The ground-state spin of Cu₁₄ as a polyhedron of 8 triangles and 8 quadrilaterals

All 14 sites are Cu²⁺ (s = 1/2). H = Σ J Sᵢ·Sⱼ over 28 bonds (model values, cm⁻¹):
J = 30 on the path 1–2–…–14, 1–7, 1–9, 2–5, 2–10, 3–12, 4–6, 4–12, 4–13, 5–7, 6–14, 7–9, 8–14, 9–11, 10–12, 11–14
Without diagonalizing, which total spin from 0 to 7 has the least energy E(S)? M is the total Sᶻ.

Bounds, including those in the coupled state's steps, are rounded outwards (lower ones down, upper ones up). Differences and the percentage come from the printed bounds.

Lieb–Mattis fails on the loop 1–7–9–1, with its 3 antiferromagnetic bonds. A best collinear state turns 2, 4, 7, 9, 12, 14 down and frustrates 4–12, 5–6, 7–9, 10–11, for an energy −210 + 2×30 = −150 and |M| = 1.

S(A) sums the spins on the sites A, and a ⊗ b → c gives the sizes of two spins and of their sum. In a coupled state Sᵢ acts as gᵢS(A) (projection theorem), with g = 1 at first. Joining A to B adds the energy K times the product S(A)·S(B), where K = Σ J gᵢgⱼ over the bonds between them:
  Align S(1,5) to 1: g = 1/2.
  Align S(2,9,12) to 3/2: g = 1/3.
  Align S(6,8,11,13) to 2: g = 1/4.
  S(6,8,11,13) with S₁₄, 2 ⊗ 1/2 → 3/2: product (3.75 − 6 − 0.75)/2 = −1.5, K = 4×30×(1/4) = 30, energy −45; g scales by (6 − 1.5)/3.75 = 6/5 and −1/5.
  S(2,9,12) with S₁₀, 3/2 ⊗ 1/2 → 1: product (2 − 3.75 − 0.75)/2 = −1.25, K = 3×30×(1/3) = 30, energy −37.5; g scales by (3.75 − 1.25)/2 = 5/4 and −1/4.
  S(2,9,10,12) with S₄, 1 ⊗ 1/2 → 3/2: product (3.75 − 2 − 0.75)/2 = 0.5, K = 30×(5/12) = 12.5, energy 6.25; g scales by (2 + 0.5)/3.75 = 2/3 and 1/3.
  S(1,5) with S(6,8,11,13,14), 1 ⊗ 3/2 → 5/2: product (8.75 − 2 − 3.75)/2 = 1.5, K = 30×(3/10)×(1/2) = 4.5, energy 6.75; g scales by (2 + 1.5)/8.75 = 2/5 and 3/5.
  S(1,5,6,8,11,13,14) with S₇, 5/2 ⊗ 1/2 → 2: product (6 − 8.75 − 0.75)/2 = −1.75, K = 2×30×(1/5) + 2×30×(9/50) = 22.8, energy −39.9; g scales by (8.75 − 1.75)/6 = 7/6 and −1/6.
  S(1,5,6,7,8,11,13,14) with S₃, 2 ⊗ 1/2 → 5/2: product (8.75 − 6 − 0.75)/2 = 1, K = 0, energy 0; g scales by (6 + 1)/8.75 = 4/5 and 1/5.
  S(1,3,5,6,7,8,11,13,14) with S(2,4,9,10,12), 5/2 ⊗ 3/2 → 1: product (2 − 8.75 − 3.75)/2 = −5.25, K = 4247/225, energy < −99.09.
So min E ≤ −45 − 37.5 + 6.25 + 6.75 − 39.9 − 99.09 = −208.49, with S = 1. A matrix-product state certifies E(1) ≤ −232.4. Any sector with a lower bound above that is out.

Split H − 85M into solvable pieces and their symmetry images, whose minima add up to a lower bound. M′ is a piece's own M:
  10 S₂·S₅ − 10M′ is least at 1/2 ⊗ 1/2 → 0: 10×(−0.75) − 10×0 = −7.5; likewise S₂·S₁₀, S₆·S₁₄ and S₁₁·S₁₄
  10 S₂·S(1,3) − 15M′ is least at 1/2 ⊗ 1 → 1/2: 10×(−1) − 15×(1/2) = −17.5; likewise S₁₄·S(8,13)
  5 S₂·S(1,5) − 7.5M′ is least at 1/2 ⊗ 1 → 1/2: 5×(−1) − 7.5×(1/2) = −8.75 [8 images]
  10 S₄·S(3,13) − 15M′ is least at 1/2 ⊗ 1 → 1/2: 10×(−1) − 15×(1/2) = −17.5; likewise S₇·S(1,8), S₉·S(1,8) and S₁₂·S(3,13)
  7.5 S(1,7,9)² − 15M′ is least at spin 1/2: 7.5×0.75 − 15×(1/2) = −1.875; likewise S(3,4,12)², S(4,12,13)² and S(7,8,9)²
  7.5 S(4,5,6)² − 20M′ is least at spin 1/2: 7.5×0.75 − 20×(1/2) = −4.375; likewise S(5,6,7)², S(9,10,11)² and S(10,11,12)²
  5 S(1,5)·S(2,7) − 5M′ is least at 1 ⊗ 1 → 0: 5×(−2) − 5×0 = −10 [8 images]
  10 S(4,7)·S(5,6) − 10M′ is least at 1 ⊗ 1 → 0: 10×(−2) − 10×0 = −20; likewise S(9,12)·S(10,11)
Bonds in several pieces get their full J: 10 + 4×5 = 30 on 1–2, 2–5; 15 + 10 + 5 = 30 on 1–7, 4–5; 2×15 = 30 on 4–12, 5–6 (and bonds equivalent by symmetry). The pieces' fields total 4×15 + 2×7.5 + 2×5 = 85 on 1, 3, 8, 13; 15 + 2×10 + 4×7.5 + 4×5 = 85 on 2, 14; 20 + 3×15 + 10 + 2×5 = 85 on 4, 7, 9, 12; 2×20 + 2×10 + 2×7.5 + 2×5 = 85 on 5, 6, 10, 11. Subtract the squares' s(s+1) terms, 135. The sum is −4×7.5 − 2×17.5 − 8×8.75 − 4×17.5 − 4×1.875 − 4×4.375 − 8×10 − 2×20 − 135 = −485, so at M = S, E(S) ≥ −485 + 85S. That reaches −232.4 at S ≈ 2.97, and excludes S ≥ 3.

A moment bound minimizes ⟨H⟩ requiring only ⟨O†O⟩ ≥ 0 for spin polynomials O of a given degree (at degree 3, scalars and vectors on connected sites), and that S² acts as S(S+1) in the moments used. Optimality adds two facts about a sector's lowest state: ⟨[H, Sᵢ·Sⱼ×Sₖ]⟩ = 0, and ⟨[O, [H, O]]⟩ ≥ 0 for O = Σ c Sᵢ·Sⱼ. Certified bounds on E(S) (costs are for S = 1), with a dash where one wasn't run:
S | multiplets | degree 1 (21 moments, <0.1 s) ≥ | degree 2 (465, 0.6 s) ≥ | + optimality (465, 1 s) ≥ | + degree 3 (2628, 9 s) ≥ | trial ≤
0 | 429 | −402.36 | −228.19 | −226.77 | −222.06 | −220.64
1 | 1001 | −445.26 | −236.64 | −234.98 | −233.06 | −232.40
2 | 1001 | −427.51 | −205.96 | −203.14 | −199.94 | −196.56
3 | 637 | −382.51 | −156.08 | – | – | –
The spins not listed are already excluded.

Degree 1 removes none; degree 2 removes S = 0 and 2. E(1) is enclosed to 0.66 cm⁻¹ (0.28% of 232.4). So the ground state has S = 1, as the collinear state suggests. The lowest level of another spin lies between −222.06 + 232.4 = 10.34 and −220.64 + 233.06 = 12.42 cm⁻¹ higher.

Uncertified mean ⟨Sᶻᵢ⟩ at M = S = 1 in the last relaxation (trial state in brackets): 0.30 (0.30) on {1,3,8,13}, −0.21 (−0.21) on {2,14}, −0.21 (−0.21) on {4,7,9,12}, 0.27 (0.27) on {5,6,10,11}. Over all sites they add up to M, apart from rounding.